Barta's rule for spinless fermions on a graph of five sites and six bonds

The bonds ⟨ij⟩ are 1–2, 1–3, 2–3, 2–4, 3–4, 3–5. N fermions have H = Σ [V nᵢnⱼ − t(cᵢ†cⱼ + cⱼ†cᵢ)]. Does Barta's rule, that E₀ ≥ min Hψ/ψ for positive ψ, apply to the lowest level E₀ of the sector named? Enclose that level.
  (a) N = 2; t = −1; V = 2; even under the site swap (1 4)
  (b) N = 2; t = −1 on 1–2, 2–4, 2 on 1–3, 3–4 and 3 elsewhere; V = −1 on 2–3, 3 on 3–5 and 6 elsewhere; even under the site swap (1 4)
  (c) N = 2; t = −2 on 2–3, 3–5 and 2 elsewhere; V = 4 on 2–3, −1 on 3–5 and −4 elsewhere; even under the site swap (1 4)

Bounds are rounded outwards (lower ones down, upper ones up). Percentages come from the rounded numbers as printed.

(a) Label each site by its occupation, and order the creation operators by site. A symmetry relabels them, and reordering gives a sign. The amplitudes (with their weights) are ψ₁ on 11000 (2), ψ₂ on 10100 (2), ψ₃ on 10001 (2), ψ₄ on 01100 (1), ψ₅ on 01001 (1), ψ₆ on 00101 (1). Configurations unrelated to these vanish in this sector. The weight w counts the configurations that share an amplitude, up to a sign. H is symmetric for the squared norm Σ wψ², and ⟨H⟩ = Σ wψ(Hψ)/Σ wψ². Now
  (Hψ)₁ = 2ψ₁ + ψ₂ − ψ₄
  (Hψ)₂ = ψ₁ + 2ψ₂ + ψ₃ + ψ₄
  (Hψ)₃ = ψ₂ + ψ₅ + ψ₆
  (Hψ)₄ = −2ψ₁ + 2ψ₂ + 2ψ₄ + ψ₅
  (Hψ)₅ = 2ψ₃ + ψ₄ + ψ₆
  (Hψ)₆ = 2ψ₃ + ψ₅ + 2ψ₆
The rule needs every off-diagonal element of H to be negative or zero. Around ψ₅ → ψ₃ → ψ₆ → ψ₅ the elements are 2, 1, 1. An odd number are positive, and changing the signs of amplitudes keeps the elements' product. So they cannot all be made negative, and the rule does not apply.

For an upper bound, ψ = (−3, 5, −9, −7, 12, 2) has Hψ = (6, −9, 19, 14, −23, −2) and ⟨H⟩ = (−36 − 90 − 342 − 98 − 276 − 4)/(18 + 50 + 162 + 49 + 144 + 4) = −846/427 ≤ −1.9812. Yet (1, 3, 2, 1, 1, 3) goes to (4, 10, 7, 7, 8, 11), from which the rule would give the false E₀ ≥ 10/3.

Making every off-diagonal element negative can only lower E₀, as replacing ψ by |ψ| shows, and then the rule holds. That matrix maps (3, 4, 9, 6, 12, 7) to (−4, −10, −23, −14, −31, −16), so E₀ ≥ −31/12 ≥ −2.5834. Completing squares keeps the signs:
  ⟨ψ|H + 2|ψ⟩ = (1/2)(4ψ₁ + ψ₂ − ψ₄)² + (1/4)(2ψ₃ + ψ₅ + 4ψ₆)² + (1/12)(4ψ₂ + 6ψ₃ + 3ψ₅)² + (−ψ₂ + ψ₄ + ψ₅)² + (1/10)(7ψ₂ + 5ψ₄)² + (4/15)ψ₂² ≥ 0,
so E₀ ≥ −2.

Hence −2 ≤ E₀ ≤ −1.9812, a gap of 0.95% of the trial energy's depth below the best unsymmetrized configuration (at 0). Numerically (uncertified) E₀ ≈ −1.9853, so the lower bound has 78% of the slack.

(b) Now
  (Hψ)₁ = 6ψ₁ − 3ψ₂ + 2ψ₄
  (Hψ)₂ = −3ψ₁ + 6ψ₂ − 3ψ₃ + ψ₄
  (Hψ)₃ = −3ψ₂ + ψ₅ − 2ψ₆
  (Hψ)₄ = 4ψ₁ + 2ψ₂ − ψ₄ − 3ψ₅
  (Hψ)₅ = 2ψ₃ − 3ψ₄ − 3ψ₆
  (Hψ)₆ = −4ψ₃ − 3ψ₅ + 3ψ₆
Around ψ₅ → ψ₃ → ψ₆ → ψ₅ the elements are 2, −2, −3, so again the rule does not apply.

For an upper bound, ψ = (−3, −3, −3, 12, 10, 2) has Hψ = (15, 12, 15, −60, −48, −12) and ⟨H⟩ = (−90 − 72 − 90 − 720 − 480 − 24)/(18 + 18 + 18 + 144 + 100 + 4) = −738/151 ≤ −4.8874. Yet (1, 2, 3, 1, 2, 3) goes to (2, 1, −10, 1, −6, −9), from which the rule would give the false E₀ ≥ −10/3.

With its off-diagonal elements made negative, H maps (3, 4, 6, 10, 10, 6) to (−14, −13, −34, −60, −60, −36), so E₀ ≥ −6. Better,
  ⟨ψ|H + 5|ψ⟩ = (1/8)(−4ψ₃ − 3ψ₅ + 8ψ₆)² + (2/11)(11ψ₁ − 3ψ₂ + 2ψ₄)² + (1/32)(−12ψ₂ + 16ψ₃ + ψ₅)² + (1/396)(34ψ₂ + 36ψ₄ − 33ψ₅)² + (7/1440)(44ψ₂ + 15ψ₅)² + (53/15)ψ₂² ≥ 0,
so E₀ ≥ −5.

Hence −5 ≤ E₀ ≤ −4.8874, a gap of 2.9% of the trial energy's depth below the best unsymmetrized configuration (at −1). Numerically E₀ ≈ −4.8964, so the lower bound has 92% of the slack.

(c) Now
  (Hψ)₁ = −4ψ₁ + 2ψ₂ + 2ψ₄
  (Hψ)₂ = 2ψ₁ − 4ψ₂ + 2ψ₃ − 2ψ₄
  (Hψ)₃ = 2ψ₂ − 2ψ₅ − 2ψ₆
  (Hψ)₄ = 4ψ₁ − 4ψ₂ + 4ψ₄ + 2ψ₅
  (Hψ)₅ = −4ψ₃ + 2ψ₄ + 2ψ₆
  (Hψ)₆ = −4ψ₃ + 2ψ₅ − ψ₆
Around ψ₅ → ψ₃ → ψ₆ → ψ₅ the elements are −4, −2, 2, so again the rule does not apply.

For an upper bound, ψ = (−8, 9, −3, 6, −3, −1) has Hψ = (62, −70, 26, −50, 22, 7) and ⟨H⟩ = (−992 − 1260 − 156 − 300 − 66 − 7)/(128 + 162 + 18 + 36 + 9 + 1) = −927/118 ≤ −7.8559. Yet (2, 2, 1, 1, 1, 2) goes to (−2, −4, −2, 6, 2, −4), from which the rule would give the false E₀ ≥ −2.

With its off-diagonal elements made negative, H maps (9, 11, 6, 8, 7, 6) to (−74, −90, −48, −62, −52, −44), so E₀ ≥ −74/9 ≥ −8.2223. Better,
  ⟨ψ|H + 8|ψ⟩ = 2(2ψ₁ + ψ₂ + ψ₄)² + (2/3)(3ψ₂ + 2ψ₃ − 3ψ₄)² + (2ψ₃ + 2ψ₄ + ψ₅)² + (1/7)(−6ψ₃ + 7ψ₅ + 2ψ₆)² + (8/231)(11ψ₃ − 6ψ₆)² + (57/11)ψ₆² ≥ 0,
so E₀ ≥ −8.

Hence −8 ≤ E₀ ≤ −7.8559, a gap of 3.7% of the trial energy's depth below the best unsymmetrized configuration (at −4). Numerically E₀ ≈ −7.8624, so the lower bound has 95% of the slack.